The vertical singlet–triplet gap of MgC, by partitioning

MgC has a bond of 2.09 Å, with z pointing from Mg to C. Ĥ is the Coulomb Hamiltonian of 6 electrons (12 more are frozen) in 8 orbitals: 5σ² 6σ² 2π² of Hartree–Fock (ROHF) in cc-pVTZ, and the 4 virtual combinations closest to the ANO-RCC-MB space. Its rounded integrals define a finite-basis problem, not the continuum one. Energies are in mEh, with totals counted from E(ROHF) = −237.295 Eh. The spin-averaged Fock levels are 5σ −699 (83% on C), 6σ −261 (66% on Mg), 2π −107 (94% on C), 7σ 32 (54% on Mg), 3π 102 (94% on Mg) and 8σ 278 (64% on Mg). Percentages are uncertified weights of orbitals on atoms and, below, of vectors in excitations i → a of the ROHF determinant (only the largest are listed). The active orbitals are then relaxed to minimize the mean energy of the two states below (CASSCF), and keep their names.

Bound G = E(triplet) − E(singlet) between the lowest states of each spin in these orbitals (labels in C₂v), from growing sets of perturbatively selected configurations. Bounds are rounded outwards. Widths are taken from the printed bounds; other table entries, intermediate steps and diagnostics use unrounded values.

As an exception, the bounds on G come from the printed bounds on the two energies. The Ritz bound U is rounded up.

Each set starts from the heaviest configuration in its spin's lowest state, as found by an untimed diagonalization. The kept configurations give a Ritz bound U, with residual r. Replacing Ĥ's block among the others by anything smaller gives a lower bound, as a small Schur complement. Two choices are a flat floor q, and a scaled diagonal U + κ(D − U), with D each configuration's mean energy. The best q and κ are found from that whole block, and proved by Cholesky factorizations. For small r, the scaled bound is usually about U − e₂/κ, where e₂ = Σr²/(D − U) is the second-order correction.

The singlet (328 ¹A₁ states) starts from another filling of 2π². Left outside is a state that is 73% other fillings of 2π², too low for a useful κ. With a residual norm of 297.11 and q = −38, the flat bound is 26.17 − √(64.17² + 297.11²) ≈ −277.8.
kept | ms | U | ‖r‖ | q | flat bound | e₂ | κ | scaled bound | state that limits κ
1 | 31 | 90.4 | 297 | −38 | −277.8 | – | – | – | 73% other fillings of 2π²
5 | 49 | 33.6 | 241 | 115 | −198.1 | 68.2 | 0.18 | −167.0 | 55% 6σ² → 2π²
13 | 46 | 5.6 | 215 | 121 | −188.4 | 43.6 | 0.22 | −145.5 | 57% 6σ² → 2π²
33 | 48 | −22.5 | 154 | 135 | −171.9 | 19.1 | 0.26 | −130.0 | 57% 6σ² → 2π²
73 | 59 | −40.3 | 89.7 | 154 | −127.6 | 5.49 | 0.30 | −73.9 | 56% 6σ² → 2π²
148 | 87 | −45.9 | 38.7 | 182 | −94.0 | 0.772 | 0.34 | −69.0 | 57% 6σ² → 2π²
With 73 kept, the scaled bound is 27 under the uncertified −46.750, and the flat one 81. Plain U − e₂ is no bound: with 5 kept it gives −34.6, above that −46.750. The estimate e₂/κ = 2.3 fails in the last row, whose scaled bound is 23 below U.

The triplet (384 ³A₂ states) starts from ROHF's occupations. Left outside is a state that is 85% 6σ → 7σ, too low for a useful κ. With a residual norm of 265.13 and q = −25, the flat bound is −6.86 − √(18.14² + 265.13²) ≈ −272.7.
kept | ms | U | ‖r‖ | q | flat bound | e₂ | κ | scaled bound | state that limits κ
1 | 32 | 11.3 | 265 | −25 | −272.7 | – | – | – | 85% 6σ → 7σ
5 | 60 | −39.7 | 224 | 215 | −171.1 | 53.4 | 0.41 | −143.0 | 41% 5σ → 7σ
14 | 67 | −49.0 | 216 | 224 | −174.3 | 46.4 | 0.43 | −142.7 | 40% 5σ → 7σ
37 | 59 | −69.6 | 189 | 419 | −136.7 | 29.3 | 0.59 | −118.0 | 29% 5σ 2π → 7σ 3π
85 | 69 | −92.3 | 108 | 470 | −115.1 | 7.65 | 0.66 | −104.7 | 43% 5σ 6σ 2π → 7σ² 3π
174 | 120 | −99.79 | 32.7 | 483 | −101.81 | 0.547 | 0.70 | −100.61 | 16% 5σ 6σ² 2π → 7σ 3π³
With 85 kept, the scaled bound is 4.3 under the uncertified −100.370, and the flat one 15. Plain U − e₂ is no bound: with 5 kept it gives −93.1, above that −100.370. Ignoring the signs outside the kept 85, as Gershgorin's discs do, would cut κ from 0.66 to 0.03.

Factorizations show that no other symmetry of either spin in this space falls below its bound. Row by row, with the better lower bound, G lies in [−363.1, 289.1], [−176.6, 127.3], [−148.3, 96.5], [−95.5, 60.4], [−64.4, −18.4] and [−54.71, −30.79]. The last is [−1.49, −0.83] eV, with a width of 45% of the uncertified |G| = 53.62 mEh. In this space the triplet is lower, as row 5 is the first to show.

Varying Mg–C, with new orbitals and about 45% kept:
Mg–C | singlet | energy | triplet | energy | G
1.80 Å | ¹A₁, 78% other fillings of 2π² | [−24.1, −22.2] | ³A₂, 68% ROHF's occupations | [−77.03, −76.21] | [−54.83, −52.11]
2.09 Å | ¹A₁, 75% other fillings of 2π² | [−69.0, −45.9] | ³A₂, 67% ROHF's occupations | [−100.61, −99.79] | [−54.71, −30.79]
2.40 Å | ¹A₁, 72% other fillings of 2π² | [−62.9, −36.2] | ³A₂, 67% ROHF's occupations | [−91.03, −90.09] | [−54.83, −27.19]
2.80 Å | ¹A₁, 77% other fillings of 2π² | [−161.3, −13.6] | ³A₂, 74% ROHF's occupations | [−68.41, −67.60] | [−54.81, 93.70]
3.30 Å | ¹A₁, 89% other fillings of 2π² | [−68.2, −0.8] | ³A₂, 89% ROHF's occupations | [−55.990, −55.915] | [−55.190, 12.285]